Ising model on the bcc lattice, with J₁, J₂ and J₃

The infinite bcc lattice consists of the integer points (x, y, z) with all three coordinates even or all odd, with metric R² = x² + y² + z². Each site has a spin σ = ±1, and H = Σ J σᵢσⱼ, counting each pair once, with couplings labelled by symmetry class.

class | R² | example | pairs per site
1 | 3 | (0,0,0) to (1,1,1) | 4
2 | 4 | (0,0,0) to (2,0,0) | 3
3 | 8 | (0,0,0) to (2,2,0) | 6

Bound the ground-state energy per site, E₀, for (J₁, J₂, J₃) = (−3, 1, 1), (6, 5, 1), (6, −6, 7), (6, 4, 1), (−3, 1, 2), (−4, 3, 1) and (5, 4, 1).

With spatial averages C = ⟨σᵢσⱼ⟩, the energy per site is E = 4J₁C₁ + 3J₂C₂ + 6J₃C₃. An inequality that holds in every state of a small cluster can be averaged over all the cluster's symmetry images. That makes it a linear constraint on these moments in any configuration, periodic or not. Below, a, b, c, … are the values on a cluster's sites, in order, and brackets give the classes of their pairs. Each step adds a constraint that the last optimum violates, and minimizes E again. The steps were picked from a wider search, with the final certificate known.

For (−3, 1, 1), E = −12C₁ + 3C₂ + 6C₃. Term by term, E ≥ −21 at the moments (C₁, C₂, C₃) = (1, −1, −1).
On the triangle a (0,0,0), b (2,2,0), c (1,1,1) [ac, bc in class 1; ab in 3], ⟨(a+b−c)²⟩ = 3 − 4C₁ + 2C₃ ≥ 1, as the sum is odd, so L₁ = 1 − 2C₁ + C₃ ≥ 0. It was −2 at the last optimum; now linear programming gives E ≥ −9 at (1, −1, 1).
On the triangle a (0,0,0), b (2,0,0), c (1,1,1) [ac, bc in 1; ab in 2], (a+b−c)² ≥ 1 gives L₂ = 1 − 2C₁ + C₂ ≥ 0. It was −2, but (0, −1, −1) still reaches −9.
On (2,0,0), (0,2,0), (0,0,2) [all pairs in class 3], (a+b+c)² ≥ 1 gives L₃ = 1 + 3C₃ ≥ 0. It was −2; now E ≥ −7 at (1/3, −1/3, −1/3).
On a (1,1,−1), b (0,0,0), c (2,0,0), d (0,2,0), e (1,1,1) [ab, ac, ad, be, ce, de in 1; ae, bc, bd in 2; cd in 3], ⟨(b+c+d−a−e)²⟩ = 5 − 12C₁ + 6C₂ + 2C₃ ≥ 1, so L₄ = 2 − 6C₁ + 3C₂ + C₃ ≥ 0. It was −4/3; now E ≥ −17/3 at (1/3, 1/9, −1/3).
On the centred tetrahedron a (0,0,0), b (2,2,0), c (1,1,1), d (2,0,2), e (0,2,2) [ac, bc, cd, ce in 1; ab, ad, ae, bd, be, de in 3], ⟨(a+b−c+d+e)²⟩ = 5 − 8C₁ + 12C₃ ≥ 1, so L₅ = 1 − 2C₁ + 3C₃ ≥ 0. It was −2/3; now E ≥ −5 at (1/2, 1/3, 0).
The certificate is E + 5 = 2L₁ + L₄ + L₅, in which no term is negative. From above, a search of periodic cells suggests σ = −1 only where x − z ≡ 0, 2 mod 8 (4-site cell). Per cell 4 of 16, 4 of 12 and 12 of 24 pairs are antiparallel, which matches the optimum, so E₀ = −5.
Relative to the ordering energy (a uniformly random configuration’s energy minus this one’s), 5, the gap went 320%, 80%, 80%, 40%, 13%, 0, and dropping one constraint reopens it to 20% (L₁), 20% (L₄) or 13% (L₅). For general couplings the multipliers are −3J₁ − 4J₂ − 3J₃ on L₁, J₂ on L₄ and J₁ + J₂ + 3J₃ on L₅. Varying J₂ alone, the proof holds for 0 ≤ J₂ ≤ 3/2. Below 0 the structure is beaten by σ = +1 everywhere, with moments (1, 1, 1).

For (6, 5, 1), E = 24C₁ + 15C₂ + 6C₃. With L₁ to L₅, E ≥ −41 at (−1, −1, −1/3).
On the sites of L₂, (a+b+c)² ≥ 1 gives L₆ = 1 + 2C₁ + C₂ ≥ 0. It was −2; now E ≥ −49/3 at (−1/9, −7/9, −1/3).
On (0,0,0), (2,0,0), (0,2,0) [ab, ac in 2; bc in 3], (a+b+c)² ≥ 1 gives L₇ = 1 + 2C₂ + C₃ ≥ 0. It was −8/9; now E ≥ −15 at (−1/3, −1/3, −1/3).
On the sites of L₄, ⟨(a+b+c+d+e)²⟩ = 5 + 12C₁ + 6C₂ + 2C₃ ≥ 1, so L₈ = 2 + 6C₁ + 3C₂ + C₃ ≥ 0. It was −4/3; now E ≥ −29/3 at (−1/9, −1/3, −1/3).
On a (0,0,0), b (2,0,0), c (0,2,0), d (2,2,0), e (1,1,1) [ae, be, ce, de in 1; ab, ac, bd, cd in 2; ad, bc in 3], ⟨(a+b+c+d+e)²⟩ = 5 + 8C₁ + 8C₂ + 4C₃ ≥ 1, so L₉ = 1 + 2C₁ + 2C₂ + C₃ ≥ 0. It was −2/9; now E ≥ −9 at (−2/9, −1/9, −1/3).
The certificate is E + 9 = 3L₈ + 3L₉. Take σ = −1 only where x + y + z ≡ 0, 1 mod 4 (4-site cell, B32 order). Per cell 8 of 16, 12 of 12 and 0 of 24 pairs are antiparallel, and the moments are (0, −1, 1), so E₀ = −9.
Relative to the ordering energy, 9, the gap went 356%, 81%, 67%, 7.4%, 0, and dropping one constraint reopens it to 44% (L₈) or 7.4% (L₉). The simpler choice of σ = −1 only where x − z ≡ 0 mod 4 (2-site cell) has moments (0, −1/3, −1/3), so the certificate's nonzero term is L₈ = 2/3, and it lies 3·(2/3) = 2 above the lower bound.

For (6, −6, 7), E = 24C₁ − 18C₂ + 42C₃. With L₁ to L₉, E ≥ −152/3 at (−7/9, 1, −1/3).
On the sites of L₁, (a+b+c)² ≥ 1 gives L₁₀ = 1 + 2C₁ + C₃ ≥ 0. It was −8/9; now E ≥ −40 at (−1/3, 1, −1/3).
On the sites of L₇, (b+c−a)² ≥ 1 gives L₁₁ = 1 − 2C₂ + C₃ ≥ 0. It was −4/3; now E ≥ −28 at (−1/3, 1/3, −1/3).
On the sites of L₅, ⟨(a+b+c+d+e)²⟩ = 5 + 8C₁ + 12C₃ ≥ 1, so L₁₂ = 1 + 2C₁ + 3C₃ ≥ 0. It was −2/3; now E ≥ −21 at (−1/2, 1/2, 0).
On a (0,0,0), b (2,0,0), c (0,2,0), d (1,1,1), e (0,0,2) [ad, bd, cd, de in 1; ab, ac, ae in 2; bc, be, ce in 3], ⟨(b+c+d+e−a)²⟩ = 5 + 4C₁ − 6C₂ + 6C₃ ≥ 1, so L₁₃ = 2 + 2C₁ − 3C₂ + 3C₃ ≥ 0. It was −1/2; now E ≥ −20 at (0, 1/3, −1/3).
The certificate is E + 20 = 6L₁₁ + 10L₁₂ + 2L₁₃. Take σ = −1 only where z ≡ 0, 1 mod 4 (4-site cell, B11 order). Per cell 8 of 16, 4 of 12 and 16 of 24 pairs are antiparallel, which matches the optimum, so E₀ = −20.
Relative to the ordering energy, 20, the gap went 153%, 100%, 40%, 5.0%, 0, and dropping one constraint reopens it to 20% (L₁₂) or 5.0% (L₁₃). Dropping just L₁₁ costs nothing. As C₃ = −1/3 + L₁₁ + (2/3)L₁₂ − (2/3)L₁₃, any configuration within ε of E₀ has −1/3 − (1/3)ε ≤ C₃ ≤ −1/3 + (1/6)ε.

For (6, 4, 1), E = 24C₁ + 12C₂ + 6C₃. With L₁ to L₁₃, E ≥ −42/5 at (−1/5, −1/5, −1/5).
On a (1,1,−1), b (0,0,0), c (2,0,0), d (0,2,0), e (2,2,0), f (1,−1,1), g (−1,1,1), k (1,1,1), l (0,0,2), m (2,0,2), o (0,2,2), p (2,2,2), add these lines, whose means follow the arrows:
  7(bk + ck + dk + kl) + 4(ab + ac + ad + bf + bg + cf + dg + fl + gl) + 3(ek + km + ko) − kp → 72C₁
  5(bc + bd + bl) + 4(ak + fk + gk) + ce + cm + de + do + ep + lm + lo + mp + op → 36C₂
  5(cd + cl + dl) + 4(af + ag + fg) + be + bm + bo + em + eo + mo − 3(cp + dp + lp) → 24C₃
  4(al + cg + df) − 4(ap + fp + gp) → 0, in a further class 4, with R² = 11
  co + dm + el − 3bp → 0, in a further class 5, with R² = 12
Over 2¹² states the least sum is −24, so L₁₄ = 2 + 6C₁ + 3C₂ + 2C₃ ≥ 0. It was −1/5; now E ≥ −8 at (−1/2, 1/3, 0).
The certificate is E + 8 = 2L₈ + 2L₁₄. Take σ = −1 only where 3x − z ≡ 0, 2 mod 8 (4-site cell). Per cell 12 of 16, 4 of 12 and 12 of 24 pairs are antiparallel, which matches the optimum, so E₀ = −8.
Relative to the ordering energy, 8, the gap went 5.0%, 0, and dropping one constraint reopens it to 13% (L₈) or 5.0% (L₁₄). For general couplings the multipliers are (10J₁ − 7J₂ − 24J₃)/4 on L₈, (2J₁ − 3J₂)/4 on L₁₃ and 2J₂ + 6J₃ − 2J₁ on L₁₄. Varying J₂ alone, the proof holds for 3 ≤ J₂ ≤ 4. Below 3 the structure is beaten by σ = −1 only where x ≡ 0 mod 2 (2-site cell, B2 order), with moments (−1, 1, 1).

For (−3, 1, 2), E = −12C₁ + 3C₂ + 12C₃. With L₁ to L₁₄, E ≥ −105/19 at (2/19, −7/19, −5/19).
On the sites of L₁₄, add:
  −(ac + ad + ae + cf + dg + fl + fm + gl + go) − 2(ck + dk + ek + kl + km + ko) − 4bk − 5(ab + bf + bg) → −40C₁
  2(ak + bc + bd + bl + fk + gk) + ce + cm + de + do + lm + lo → 18C₂
  4(af + ag + fg) + 2(be + bm + bo) + cd + cl + dl + em + eo + mo → 24C₃
  3(ap + fp + gp) − (al + am + ao + cg + df + ef + eg + fo + gm) → 0, in class 4
  co + dm + el − 3bp → 0, in class 5
Over 2¹² states the least sum is −14, so L₁₅ = 7 − 20C₁ + 9C₂ + 12C₃ ≥ 0. It was −30/19; now E ≥ −5 at (1/2, 1/3, 0).
The certificate is E + 5 = (8/3)L₅ + (1/3)L₁₅. Take σ = −1 only where x − z ≡ 0 mod 4 (2-site cell). Per cell 4 of 8, 4 of 6 and 8 of 12 pairs are antiparallel, and the moments are (0, −1/3, −1/3), so E₀ = −5.
Relative to the ordering energy, 5, the gap went 11%, 0, and dropping one constraint reopens it to 32% (L₅) or 11% (L₁₅). The simpler choice of σ = +1 everywhere has moments (1, 1, 1), so the certificate's nonzero terms are L₅ = 2 and L₁₅ = 8, and it lies (8/3)·2 + (1/3)·8 = 8 above the lower bound.

For (−4, 3, 1), E = −16C₁ + 9C₂ + 6C₃. With L₁ to L₁₅, E ≥ −67/11 at (1/11, −5/11, −1/11).
On a (1,1,−1), b (0,0,0), c (2,0,0), d (0,2,0), e (2,2,0), f (1,−1,1), g (−1,1,1), k (1,1,1), l (3,1,1), m (1,3,1), o (0,0,2), p (2,0,2), r (0,2,2), s (2,2,2), add:
  −(fo + fp + go + gr + lp + ls + mr + ms) − 2(ab + ac + ad + ae + ko + kp + kr + ks) − 3(bf + bg + cf + cl + dg + dm + el + em) − 6(bk + ck + dk + ek) → −72C₁
  4(ak + fk + gk + kl + km) + 3(bc + bd + ce + de) + 2(bo + cp + dr + es) + op + or + ps + rs → 44C₂
  2(af + ag + al + am + be + cd + fg + fl + gm + lm) + bp + br + co + cs + do + ds + ep + er → 28C₃
  fr + fs + gp + gs + lo + lr + mo + mp − (bl + bm + cg + cm + df + dl + ef + eg) → 0, in class 4
Over 2¹⁴ states the least sum is −24, so L₁₆ = 6 − 18C₁ + 11C₂ + 7C₃ ≥ 0. It was −14/11; now E ≥ −43/8 at (23/64, 1/16, −1/32).
On the sites of L₁₆, add:
  −(fo + fp + go + gr + lp + ls + mr + ms) − 2(ko + kp + kr + ks) − 3(bf + bg + cf + cl + dg + dm + el + em) − 4(ab + ac + ad + ae + bk + ck + dk + ek) → −72C₁
  4ak + 3(bc + bd + ce + de) + 2(bo + cp + dr + es + fk + gk + kl + km) + op + or + ps + rs → 36C₂
  4(af + ag + al + am) + 2(be + cd + fg + fl + gm + lm) + bp + br + co + cs + do + ds + ep + er → 36C₃
  fr + fs + gp + gs + lo + lr + mo + mp − (bl + bm + cg + cm + df + dl + ef + eg) → 0, in class 4
Over 2¹⁴ states the least sum is −24, so L₁₇ = 2 − 6C₁ + 3C₂ + 3C₃ ≥ 0. It was −1/16; now E ≥ −16/3 at (1/3, 0, 0).
On a (1,1,−1), b (0,0,0), c (2,0,0), d (0,2,0), e (2,2,0), f (1,−1,1), g (−1,1,1), k (1,1,1), l (3,1,1), m (1,3,1), o (0,0,2), p (2,0,2), r (0,2,2), s (2,2,2), t (1,1,3), add:
  −2(ab + ac + ad + ae + bf + bg + cf + cl + dg + dm + el + em + fo + fp + go + gr + lp + ls + mr + ms + ot + pt + rt + st) − 5(bk + ck + dk + ek + ko + kp + kr + ks) → −88C₁
  4(ak + fk + gk + kl + km + kt) + 2(bc + bd + bo + ce + cp + de + dr + es + op + or + ps + rs) → 48C₂
  af + ag + al + am + be + bp + br + cd + co + cs + do + ds + ep + er + fg + fl + ft + gm + gt + lm + lt + mt + os + pr → 24C₃
Over 2¹⁵ states the least sum is −28, so L₁₈ = 7 − 22C₁ + 12C₂ + 6C₃ ≥ 0. It was −1/3; now E ≥ −21/4 at (1/4, −1/12, −1/12).
The certificate is E + 21/4 = (3/8)L₁₆ + (5/8)L₁₇ + (1/4)L₁₈. Take σ = −1 only at (0,−2,0), (−2,0,0), (0,0,0), (2,0,0), (1,−1,1), (1,1,1), (3,1,1), (3,3,1), (0,−2,2), (2,0,2), (0,2,2), (2,2,2), (1,1,3), (3,1,3), (−1,3,3), (1,3,3), with periods (4,4,0), (4,0,4), (0,4,4) (32-site cell). Per cell 48 of 128, 52 of 96 and 104 of 192 pairs are antiparallel, which matches the optimum, so E₀ = −21/4.
Relative to the ordering energy, 21/4, the gap went 16%, 2.4%, 1.6%, 0, and dropping one constraint reopens it to 3.9% (L₁₆), 0.55% (L₁₇) or 1.6% (L₁₈). As C₂ = −1/12 + (5/8)L₁₆ − (23/24)L₁₇ − (1/4)L₁₈, any configuration within ε of E₀ has −1/12 − (23/15)ε ≤ C₂ ≤ −1/12 + (5/3)ε.

For (5, 4, 1), E = 20C₁ + 12C₂ + 6C₃. With L₁ to L₁₈, E ≥ −22/3 at (−1/6, −1/3, 0).
On the sites of L₁₄, add:
  9bk + 5(ck + dk + kl) + 4(ab + bf + bg) + 2(ac + ad + cf + dg + fl + gl) + ek + km + ko − 3kp → 48C₁
  5(bc + bd + bl) + 4(ak + fk + gk) + ce + cm + de + do + ep + lm + lo + mp + op → 36C₂
  3(cd + cl + dl) + 2(af + ag + fg) + be + bm + bo + em + eo + mo − (cp + dp + lp) → 18C₃
  2(al + cg + df) − 2(ap + fp + gp) → 0, in class 4
  co + dm + el − 3bp → 0, in class 5
Over 2¹² states the least sum is −18, so L₁₉ = 3 + 8C₁ + 6C₂ + 3C₃ ≥ 0. It was −1/3; now E ≥ −7 at (−1/4, −1/6, 0).
On the sites of L₁₈, add:
  5(bk + ck + dk + ek + ko + kp + kr + ks) + 2(ab + ac + ad + ae + bf + bg + cf + cl + dg + dm + el + em + fo + fp + go + gr + lp + ls + mr + ms + ot + pt + rt + st) → 88C₁
  4(ak + fk + gk + kl + km + kt) + 2(bc + bd + bo + ce + cp + de + dr + es + op + or + ps + rs) → 48C₂
  af + ag + al + am + be + bp + br + cd + co + cs + do + ds + ep + er + fg + fl + ft + gm + gt + lm + lt + mt + os + pr → 24C₃
Over 2¹⁵ states the least sum is −28, so L₂₀ = 7 + 22C₁ + 12C₂ + 6C₃ ≥ 0. It was −1/2; now E ≥ −20/3 at (−1/6, −4/9, 1/3).
The certificate is E + 20/3 = (2/3)L₁₉ + (2/3)L₂₀. Take σ = −1 only where x − 4y + z ≡ 0, 2, 6 mod 12 (6-site cell). Per cell 14 of 24, 12 of 18 and 16 of 36 pairs are antiparallel, and the moments are (−1/6, −1/3, 1/9), so E₀ = −20/3.
Relative to the ordering energy, 20/3, the gap went 10%, 5.0%, 0, and dropping one constraint reopens it to 2.0% (L₁₉) or 5.0% (L₂₀). The simpler choice of σ = −1 only where x − z ≡ 0 mod 4 (2-site cell) has moments (0, −1/3, −1/3), so the certificate's nonzero term is L₂₀ = 1, and it lies (2/3)·1 = 2/3 above the lower bound.

The searches whose results were kept took 2 s.